Ground-state bootstrap of a Kerr oscillator with two- and three-photon driving

A bosonic mode a has, with no cut-off on the number of quanta,
  H = a†²a² + 2a†a − 2(a†² + a²) + (a†³ + a³) − 0.1(a†³a + a†a³).
Bound its lowest eigenvalue E₀ on both sides.

Bounds, including derived ones, are rounded outwards (lower ones down, upper ones up). Widths and growth factors come from the printed numbers, and keep two significant digits.

Means are taken in a ground state, averaged over complex conjugation, so they are real. The equation of motion is
  [a, H] = −0.3a†²a + 2a†a² − 0.1a³ + 3a†² − 4a† + 2a
For y(m, n) = ⟨a†ᵐaⁿ⟩, stationarity is the recursion
  −0.1(m − 3n) y(m + 2, n) + 2(m − n) y(m + 1, n + 1) − 0.1(3m − n) y(m, n + 2) − 3n y(m + 2, n − 1) + 3m y(m − 1, n + 2) + 0.1n(3n + 37) y(m + 1, n − 1) + (m − n)(m + n + 1) y(m, n) − 0.1m(3m + 37) y(m − 1, n + 1) − 3n(n − 1) y(m + 1, n − 2) + 3m(m − 1) y(m − 2, n + 1) + 0.1n(n − 1)(n + 18) y(m, n − 2) − 0.1m(m − 1)(m + 18) y(m − 2, n) − n(n − 2)(n − 1) y(m, n − 3) + m(m − 2)(m − 1) y(m − 3, n) = 0
Some of its first cases, as ⟨[O, H]⟩ = 0, are
  O = a: −0.1⟨a³⟩ + 1.7⟨a†a²⟩ + 3⟨a²⟩ − 2⟨a⟩ = 0
  O = a²: −0.2⟨a⁴⟩ + 4⟨a†a³⟩ − 0.6⟨a†²a²⟩ + 6⟨a†a²⟩ + 6⟨a²⟩ − 8.6⟨a†a⟩ + 6⟨a⟩ − 4 = 0
  O = a†a²: 0.1⟨a†a⁴⟩ + 1.5⟨a†²a³⟩ − 3⟨a⁴⟩ + 6⟨a†a³⟩ + 4⟨a³⟩ − 4.6⟨a†a²⟩ + 6⟨a²⟩ − 4⟨a⟩ = 0
  O = a³: −0.3⟨a⁵⟩ + 6⟨a†a⁴⟩ − 0.9⟨a†²a³⟩ + 9⟨a†²a²⟩ + 12⟨a³⟩ − 13.8⟨a†a²⟩ + 18⟨a†a⟩ − 12.6⟨a⟩ + 6 = 0
No operator lowers the ground energy, so ⟨O†[H, O]⟩ ≥ 0:
  O = a: 0.4⟨a†a³⟩ − 2⟨a†²a²⟩ − 3⟨a³⟩ + 4⟨a²⟩ − 2⟨a†a⟩ ≥ 0
  O = a†: −0.4⟨a†a³⟩ + 2⟨a†²a²⟩ + 3⟨a³⟩ − 4.6⟨a²⟩ + 6⟨a†a⟩ + 2 ≥ 0
  O = a†a: 0.4⟨a†a³⟩ − 9⟨a³⟩ + 8⟨a²⟩ ≥ 0
  O = a²: 0.8⟨a†²a⁴⟩ − 4⟨a†³a³⟩ − 6⟨a†a⁴⟩ + 8.6⟨a†a³⟩ − 6⟨a†²a²⟩ − 6⟨a³⟩ + 4⟨a²⟩ ≥ 0
  O = a†²: −0.8⟨a†²a⁴⟩ + 4⟨a†³a³⟩ + 6⟨a†a⁴⟩ − 12.6⟨a†a³⟩ + 30⟨a†²a²⟩ + 18⟨a³⟩ − 24.8⟨a²⟩ + 48⟨a†a⟩ + 12 ≥ 0

For a short certificate, H equals −14.3 + v†Gv, where the positive pivots of G's Gaussian elimination show that it is a sum of squares:
  v = (a², a†a, a, a†, 1), G = [0.9693, −0.1, 0.232, 1, −2.06; −0.1, 0.0307, −0.1585, −0.0735, −0.163; 0.232, −0.1585, 1.2053, 0.06, 2.68; 1, −0.0735, 0.06, 1.09, −2.6065; −2.06, −0.163, 2.68, −2.6065, 13.21], pivots ≈ 0.97, 0.020, 0.26, 0.014, 0.039
So E₀ ≥ −14.3.

By themselves, squares O†O with O above degree 2 add nothing, since their leading terms can't cancel. They count in the rows that impose both ⟨O†O⟩ ≥ 0 and ⟨O†[H, O]⟩ ≥ 0. The table has the least and greatest ⟨H⟩ that the constraints allow, for all O up to a degree, from exactly checked semidefinite duals. The width between them is relative to 1.29, the best upper bound's gain over the best coherent state, whose energy is about −12.626.

constraints | free moments | lower | upper | width | seconds
squares only | 8 | −13.928 | none | — | 0.02
both, degree 2 | 9 | −13.928 | −0.91 | 10 | 0.04
both, degree 3 | 12 | −13.9151706 | −13.873 | 0.033 | 0.07
both, degree 4 | 15 | −13.91516501 | −13.9151585 | 5.0×10⁻⁶ | 0.1
both, degree 5 | 18 | −13.91516500 | −13.91516499 | 7.8×10⁻⁹ | 0.2

A trial state with 70 oscillator states gives E₀ ≤ −13.91516499. With constraints left out at degree 4, and a looser tolerance that alone can cost up to 2×10⁻⁸, each bound's distance from the opposite end of the best interval, [−13.91516500, −13.91516499], grows by the factor in brackets:

restriction | lower | upper
O above degree 2 only annihilates | −13.9242 (×4.5×10⁵) | −11.24 (×4.1×10⁵)
O above degree 2 has at most one creation operator | −13.915181 (×800) | −13.837 (×12000)
⟨O†[H, O]⟩ ≥ 0 only to degree 3, stationarity kept | −13.91516502 (×1.5) | −13.915151 (×2.2)
⟨O†O⟩ only to degree 3 | −13.91516566 (×34) | −13.9089 (×960)

With ⟨H⟩ at most the trial state's energy, the constraints bound other means, beside uncertified values.

mean of | certified at degree 4 | an optimum with squares only
a†a | [5.53763, 5.53764] | 5.54
a†²a² | [34.45761, 34.45762] | 34.46
a† + a | [−4.67726, −4.67725] | −4.68
a†² + a² | [11.47855, 11.47856] | 11.47

The best coherent state, rounded to a = −2.4, gives E₀ ≤ −12.625. The ratio ⟨a†²a²⟩/⟨a†a⟩² is in [1.1236, 1.1237], so the quanta are bunched. The variance of i(a† − a) is in [0.5967, 0.5968], below the vacuum's 1.